Jaynes–Cummings–Hubbard model on the comb at filling 2

Each site of the infinite comb (a backbone of A sites, each with one B site hanging from it) holds any number of photons a, and one two-level atom with lowering operator σ, so that n = a†a + σ†σ counts excitations. An A site (1/2 of all) has 2 backbone bonds and 1 tooth bond, and a B site has 1 tooth bond.
H = −Σ_backbone K_ij − 2 Σ_tooth K_ij + Σ u_i, with K_ij = a_i†a_j + h.c. and u = −60(a†σ + σ†a).
Bound e, the lowest energy per site at mean density ⟨n⟩ = 2.

Bounds and percentage ranges are rounded outwards (lower ends down, upper ends up), and the tail's coefficients down. Gaps and other percentages come from the printed numbers.

Anderson's bound writes H as a sum of overlapping cluster Hamiltonians h, each at least its lowest level. A chemical potential handles the density: replacing u by v = u + 24.3n shifts e by 48.6. Each h conserves N = Σ n, so small N can be diagonalized (levels at or near the minimum are rounded down, to certified floors). For the tail of large N, h is bounded by a sum of one-site floors, since ±K_ij ≤ n_i + n_j, and a tangent to the lower polariton, −60√n, gives u ≥ −247/4 − (3600/247)n.
A backbone bond has h = −K₁₂ + ¼(v₁ + v₂). For N = 0…7 the lowest levels are 0, −9.433, −18.014, −19.556, −20.2391, −20.233, −19.736, −18.867. For whole n the floor is 1.4312n − 15.4375 ≥ 1.4n − 15.4375 on each end, so h ≥ 1.4N − 30.875, which is at least −19.675 from N = 8 on.
A tooth bond, from A to B, has h = −2K₁₂ + ½v₁ + v₂. For N = 0…7 the lowest levels are 0, −35.769, −53.8, −57.047, −58.1243, −57.331, −55.284, −52.312, and none is below −48.624 from there to N = 12. For whole n the floor is 2.8625n − 30.875 ≥ 2.8n − 30.875 on A and 7.7251n − 61.75 ≥ 2.8n − 61.75 on B, so h ≥ 2.8N − 92.625, which is at least −56.225 from N = 13 on.
So e ≥ −48.6 + 1/2 × (−20.2391) + 1/2 × (−58.1243) ≥ −87.782.

For the star of bonds around an A site, let h be 0.55u + 13.8n at the centre, plus the mean of 0.45u + 10.3n − K over its 2 backbone neighbours, plus u + 24.1n − 2K for its tooth neighbour. For N = 0…11 the lowest levels are 0, −35.972, −55.353, −63.761, −72.109, −75.461, −77.07, −78.027, −78.527, −78.514, −78.114, −77.402, and none is below −76.425 from there to N = 33. For whole n the floor is 2.7838n − 33.9625 ≥ 1.36n − 33.9625 on the centre, 1.3706n − 13.894 ≥ 1.36n − 13.894 on each of 2 tips and 7.5251n − 61.75 ≥ 1.36n − 61.75 on one tip, so h ≥ 1.36N − 123.51, which is at least −77.27 from N = 34 on. The stars add up to H with u replaced by u + 24.1n, so e ≥ −48.2 + 1/2 × (−78.527) ≥ −87.464.

Trial states bound e from above. The best Gutzwiller product of one-site states that was found has probabilities P(0), P(1), … ≈ 0.001, 0.204, 0.506, 0.240, 0.044, 0.005, <0.001, … with |⟨a⟩| = 1.17 and |⟨σ⟩| = 0.40 on A, and 0.001, 0.282, 0.581, 0.127, 0.009, <0.001, … with |⟨a⟩| = 0.99 and |⟨σ⟩| = 0.36 on B. From its unrounded amplitudes, on-site energy −83.307 and hopping −3.703 give e ≤ −87.010. Products of clusters of 2 sites, holding all the tooth bonds, give −87.185. Matrix-product states of bond dimension 2, 4, 8 and 12 give −87.222, −87.267, −87.270 and −87.271.

In the table, a cluster's bonds first have equal weights within a class, each with its share of its ends. Then each u, n and bond gets its own weight. The chemical potential is optimized for every entry. Sectors up to the listed N (lower for a row's smaller clusters) are certified one by one, on symmetric states, which hold the lowest level by Perron–Frobenius. An asterisk means that the tail's floor is reached, so a higher N could do better. Gaps from the reweighted bounds to −87.271 are relative to T = 3.78, the size of the hopping energy in the matrix-product state.
clusters | sites | N ≤ | states in the largest sector | e ≥ (equal) | e ≥ (reweighted) | gap | seconds
bonds | 2, 2 | 18 | 72 | −87.782 | −87.762 | 13% | 0.5
pairs of adjacent bonds of one class + tooth bonds | 3, 2 | 31 | 1954 | −87.708 | −87.666 | 10% | 4
stars | 4 | 33 | 49094 | −96.667* | −87.457* | 4.9% | 48
sections 2 sites long | 4 | 26 | 23530 | −87.459 | −87.459 | 5.0% | 5

For the stars, leaving the weights of n or of u unoptimized gives −88.000 or −87.702. With all weights free, also making equivalent sites agree on every P(n) up to n = 5 gives −87.408. Thus −87.408 ≤ e ≤ −87.271, and the Gutzwiller bound is too high by 6.9% to 11% of T.

With the hopping scaled by s, using reweighted pairs of adjacent bonds of one class + tooth bonds:
s | e ≥ | Gutzwiller e ≤
1/4 | −85.135 (limited by the tail) | −84.857
1/2 | −85.827 | −85.336
3/4 | −86.703 | −86.118
5/4 | −88.678 | −87.960
3/2 | −89.721 | −88.945
2 | −91.869 | −90.987
As e is concave in s, the true hopping energy at s = 1 is at least (−91.869 + 87.271)/1 = −4.598 and at most (−87.271 + 85.827)/0.5 = −2.888.